The scattering length of the potential r e^(−r) − r e^(−4r) in the s wave, bounded by its Born series

In the continuum in three dimensions, H = −∇² + g v(r) (ħ = 1, mass ½), with v(r) = r e^(−r) − r e^(−4r). At zero energy and ℓ = 0 the radial function R approaches 1 − a/r. How tightly do N Born terms confine a at g = −0.4 and g = 1, and what changes with v multiplied by e^(−r)?

Bounds are rounded outwards (lower ones down, upper ones up), as is the limit on the eigenvalues x, but coefficients in formulas go to the nearest. Percentages, except shares of μ, come from the printed numbers.

Expand r R = Σ(−g)ⁿfₙ from the free solution f₀ = r. Later orders are bounded and solve −fₙ₊₁″ = v fₙ with fₙ₊₁(0) = 0. Then a = m₀g − m₁g² + m₂g³ − …, with mₙ = fₙ₊₁(∞).

v f₀ = r²e^(−r) − r²e^(−4r)
f₁ = 765/128 − (6 + 4r + r²)e^(−r) + (3/128 + r/16 + r²/16)e^(−4r)
m₀ = 765/128 ≈ 5.976563
m₁ ≈ 8.159664, m₂ ≈ 11.85785, m₃ ≈ 17.35957, m₄ ≈ 25.44051, m₅ ≈ 37.28900

These are moments of a positive measure μ on the eigenvalues x of the Birman–Schwinger kernel K = √v (−∇²)⁻¹ √v, and a = ∫ g dμ/(1 + gx). Here Tr K = 63/32 = 1.96875, which exceeds each x, so 0 < x < 1/0.5. For g > −0.5, Jensen's inequality for dμ shows that (765g/128)/(1 + 1.36528g) is below a for repulsion and above it for attraction. For x dμ it gives a ≤ 765g/128 − 8.15966g²/(1 + 1.45323g). For (1 − 0.5x)dμ, whose mean is (m₁ − 0.5m₂)/(m₀ − 0.5m₁) ≈ 1.17610, it gives a ≥ 4.60425g/(1 + 1.17610g) + 1.37231g/(1 + 2g). With m₀m₂ − m₁² ≈ 4.2891, m₀m₃ − m₁m₂ ≈ 6.9945 and m₁m₃ − m₂² ≈ 1.0395, the two-point Gauss rule sharpens the first formula to (765g/128 + 1.58663g²)/(1 + 1.63075g + 0.242369g²). Decimals are shown rounded, while these formulas, the Born sums and the bounds use unrounded ones. The tables use such rules for N moments, fixing nodes at the ends of the range as needed (Radau, Lobatto), and gaps are relative to a as found by direct integration.

At g = −0.4 the sector has no bound state, since 0.4 < 0.5:
N | Born sum | lower | upper | gap
1 | −2.391 | −11.96 | −2.39 | 173%
2 | −3.696 | −8.92 | −5.26 | 66%
3 | −4.455 | −6.23 | −5.508 | 13%
4 | −4.899 | −5.600 | −5.52880 | 1.3%
5 | −5.160 | −5.5307 | −5.5291818 | 0.027%
6 | −5.313 | −5.529230 | −5.529191705 | 0.00069%
Direct integration (uncertified) gives −5.529191803, so the four-term sum misses by 11% and the Gauss rule by 0.0071%.

At g = 1 the series diverges, its radius being below m₀/m₁ ≈ 0.7325:
N | Born sum | lower | upper | gap
1 | 5.977 | 1.99 | 5.98 | 152%
2 | −2.183 | 2.52 | 3.26 | 28%
3 | 9.675 | 2.573 | 2.651 | 3.0%
4 | −7.685 | 2.63239 | 2.644 | 0.44%
5 | 17.76 | 2.63261 | 2.633019 | 0.016%
6 | −19.53 | 2.63298310 | 2.633007 | 0.00091%
Direct integration (uncertified) gives 2.63298387, so the upper bound has 95% of the slack at N = 4.

With v multiplied by e^(−r):
v f₀ = r²e^(−2r) − r²e^(−5r)
f₁ = 1827/5000 − (3/8 + r/2 + r²/4)e^(−2r) + (6/625 + 4r/125 + r²/25)e^(−5r)
m₀ = 1827/5000 = 0.3654
m₁ ≈ 0.06014485, m₂ ≈ 0.01050949, m₃ ≈ 0.001848929
Now Tr K = 117/500 = 0.234, so 0 < x < 1/4.2. For g > −4.2, 0.279170g/(1 + 0.141899g) + 0.0862301g/(1 + 5g/21) ≤ a ≤ 1827g/5000 − 0.0601448g²/(1 + 0.174736g). At g = −0.4 that is −0.1565104 ≤ a ≤ −0.15650632, around the integrated −0.1565067025, a gap of 0.0026% instead of 13%. The Gauss rule (1827g/5000 + 0.0112200g²)/(1 + 0.195306g + 0.00338579g²) gives a ≤ −0.1565067017. Numerically, the largest x is 1/5.678 instead of 1/0.6822, and its share of μ 93% instead of 92%.